A one-dimensional mixture of three Bose gases with contact repulsion

Spinless particles fill an infinite line, with ħ = 1, total density 1 and pair potentials λc δ(x − x′). We bound the ground-state energy per particle, E, at λ = 0.05, 0.1, 1 and 10.

Species | Density | Mass | c with A | c with B | c with C
A (boson) | 0.4 | 1 | 4 | 3 | 3
B (boson) | 0.2 | 1 | 3 | 3 | 3
C (boson) | 0.4 | 1 | 3 | 3 | 6

Bounds on E and e(γ) are rounded outwards (lower ones down, upper ones up). Gaps come from the printed numbers.

A Lieb–Liniger gas of density n, inverse mass μ and coupling g has the energy density μn³e(γ)/2, with γ = g/(μn). Here e rises from γ at weak coupling to π²/3, and is enclosed from its integral equation, at the unrounded γ. The lowest state of any symmetry is bosonic, so this is a lower bound for any set of species that share μ and g. Split H into such pieces, where the μ's of those that hold a species add to at most its 1/mass, and the g's of those that hold a pair to at most its λc. The pieces' energies add to a lower bound.

λ | Piece | n | μ | g | γ | e(γ) ≥ | Energy
0.05 | ABC | 1 | 0.72 | 0.15 | 0.208 | 0.1707 | 0.06145
0.05 | A | 0.4 | 0.28 | 0.05 | 0.446 | 0.3326 | 0.00298
0.05 | C | 0.4 | 0.28 | 0.15 | 1.34 | 0.7949 | 0.00712
So E ≥ 0.0715.
0.1 | ABC | 1 | 0.74 | 0.3 | 0.405 | 0.3064 | 0.11337
0.1 | A | 0.4 | 0.26 | 0.1 | 0.962 | 0.6201 | 0.00516
0.1 | C | 0.4 | 0.26 | 0.3 | 2.88 | 1.321 | 0.01099
So E ≥ 0.1295.
1 | ABC | 1 | 1 | 3 | 3.00 | 1.352 | 0.6760
So E ≥ 0.676. Unused coupling: AA 1, CC 3.
10 | ABC | 1 | 1 | 30 | 30.0 | 2.8933 | 1.44665
So E ≥ 1.4466. Unused coupling: AA 10, CC 30.

From above, a group of species shares one Lieb–Liniger wavefunction, with μ averaged over its particles and g over its pairs. Groups that overlap are independent, and add the mean field λc n n′ for each two of their species.

λ | Group | n | μ | g | γ | e(γ) ≤ | Energy
0.05 | ABC | 1 | 1 | 0.182 | 0.182 | 0.1512 | 0.07560
So E ≤ 0.0756.
0.1 | ABC | 1 | 1 | 0.364 | 0.364 | 0.2794 | 0.13970
So E ≤ 0.1397.
1 | ABC | 1 | 1 | 3.64 | 3.64 | 1.508 | 0.7540
So E ≤ 0.754.
10 | ABC | 1 | 1 | 36.4 | 36.4 | 2.9573 | 1.47865
So E ≤ 1.4787.

Method | λ = 0.05 | λ = 0.1 | λ = 1 | λ = 10
E ≥, pieces of one species (0.02 s per λ) | 0.0300 | 0.0514 | 0.166 | 0.2165
E ≥, pieces of up to two species (0.05 s) | 0.0603 | 0.1075 | 0.465 | 0.7721
E ≥, pieces of up to three species (0.07 s) | 0.0715 | 0.1295 | 0.676 | 1.4466
E ≤, all independent | 0.0781 | 0.1475 | 1.127 | 9.8166
E ≤, one group | 0.0756 | 0.1397 | 0.754 | 1.4787
E ≤, all apart | 0.0913 | 0.1667 | 0.828 | 1.5026
E ≤, best grouping | 0.0756 | 0.1397 | 0.754 | 1.4787
best gap/upper bound | 5.4% | 7.3% | 10% | 2.2%